Particular solutions in a notched hexagon

The vertices are A(6, 0), B(8, 4), C(6, 5), D(1, 5), E(0, 1) and F(4, 1), anticlockwise. Enclose the lowest eigenvalues of the continuum −∇² with hard walls.

Bounds are rounded outwards (lower ones down, upper ones up), and the relative error ε is rounded up.

In polar coordinates about a corner, with θ = 0 on the next side and continuous across the polygon, write [ν] = J_ν(0.896r) sin νθ. If ν is a multiple of 180°/angle, this vanishes on both adjacent sides. The sum u of the terms below solves −∇²u = 0.896²u exactly, and is fitted to be small on the walls. Every fit starts from an accurate finite-element estimate of the level.

corner | angle | terms | r, θ at (4, 3) | value there
A | 90° | −4.96[2] + 0.9[4] | 3.606, 60.3° | −2.1895
B | 90° | 1.55[2] + 0.38[4] | 4.123, 40.6° | 0.6846
C | 153.43° | 1.41[1.173] + 0.12[2.346] − 0.54[3.519] + 4.17[4.693] | 2.828, 45.0° | 0.5292
D | 104.04° | 2.86[1.730] − 1.05[3.460] | 3.606, 70.3° | 1.3814
E | 75.96° | −1.21[2.370] | 4.472, 26.6° | −0.4628
F | 206.57° | 1.45[0.871] − 0.16[1.743] − 1.51[2.614] − 0.35[3.486] − 0.99[4.357] | 2.000, 116.6° | 1.0509

side | u at its midpoint, corner by corner | proved bound on its size along the side
AB | 0.5304 − 0.3588 + 0.0823 − 0.2521 = 0.0018 | 0.0086
BC | −0.5460 + 0.0325 + 0.3231 + 0.1946 = 0.0042 | 0.011
CD | −0.3967 + 0.3355 − 0.2908 + 0.3605 = 0.0085 | 0.016
DE | 0.0029 − 0.3950 + 1.0184 − 0.6207 = 0.0056 | 0.016
EF | 1.0638 − 0.4372 − 1.0746 + 0.4498 = 0.0018 | 0.016
FA | 0.1460 + 0.2145 − 0.4563 + 0.0950 = −0.0008 | 0.0080

On the disc of radius 2 about (4, 3), the angular mean of u is 0.994 J₀(0.896r), whose square integrates to 0.994²π×2²(J₀² + J₁²), with J₀ = 0.345 and J₁ = 0.581 at the rim. So ‖u‖ ≥ 2.38. Then ε = (wall maximum)√area/‖u‖ ≤ 0.016√28/2.38 ≤ 0.036, and Moler–Payne puts a level between 0.896²/(1 ± ε), in [0.774, 0.833]. It is λ₁, since finite elements prove λ₂ ≥ 1.44. Longer sums, with the wavenumber refitted, give:

terms | relative error ε | lower | upper | time
24 | 0.0016 | 0.8022 | 0.8049 | 0.2 s
32 | 4.0×10⁻⁵ | 0.803555 | 0.803621 | 0.3 s
40 | 5.1×10⁻⁶ | 0.8035838 | 0.8035921 | 0.4 s
48 | 1.5×10⁻⁶ | 0.8035867 | 0.8035892 | 0.5 s

With one corner left out and all 40 terms placed at the others, ε is 0.082 without F (ν = 0.871), 0.019 without C (ν = 1.173), 0.0029 without D (ν = 1.730), 0.00029 without E (ν = 2.370), 1.1×10⁻⁵ without A (ν = 2) and 1.1×10⁻⁵ without B (ν = 2).

Higher levels are enclosed in the same way, and numbered by finite-element bounds on their neighbours.

level | the one before ≤ | the next ≥ | ε, 48 terms | enclosure
2 | 0.804 | 2.47 | 5.8×10⁻⁷ | 1.4523807 to 1.4523825
3 | 1.46 | 2.50 | 7.4×10⁻⁶ | not identified
4 | 2.51 | 3.17 | 2.1×10⁻⁶ | 2.542390 to 2.542402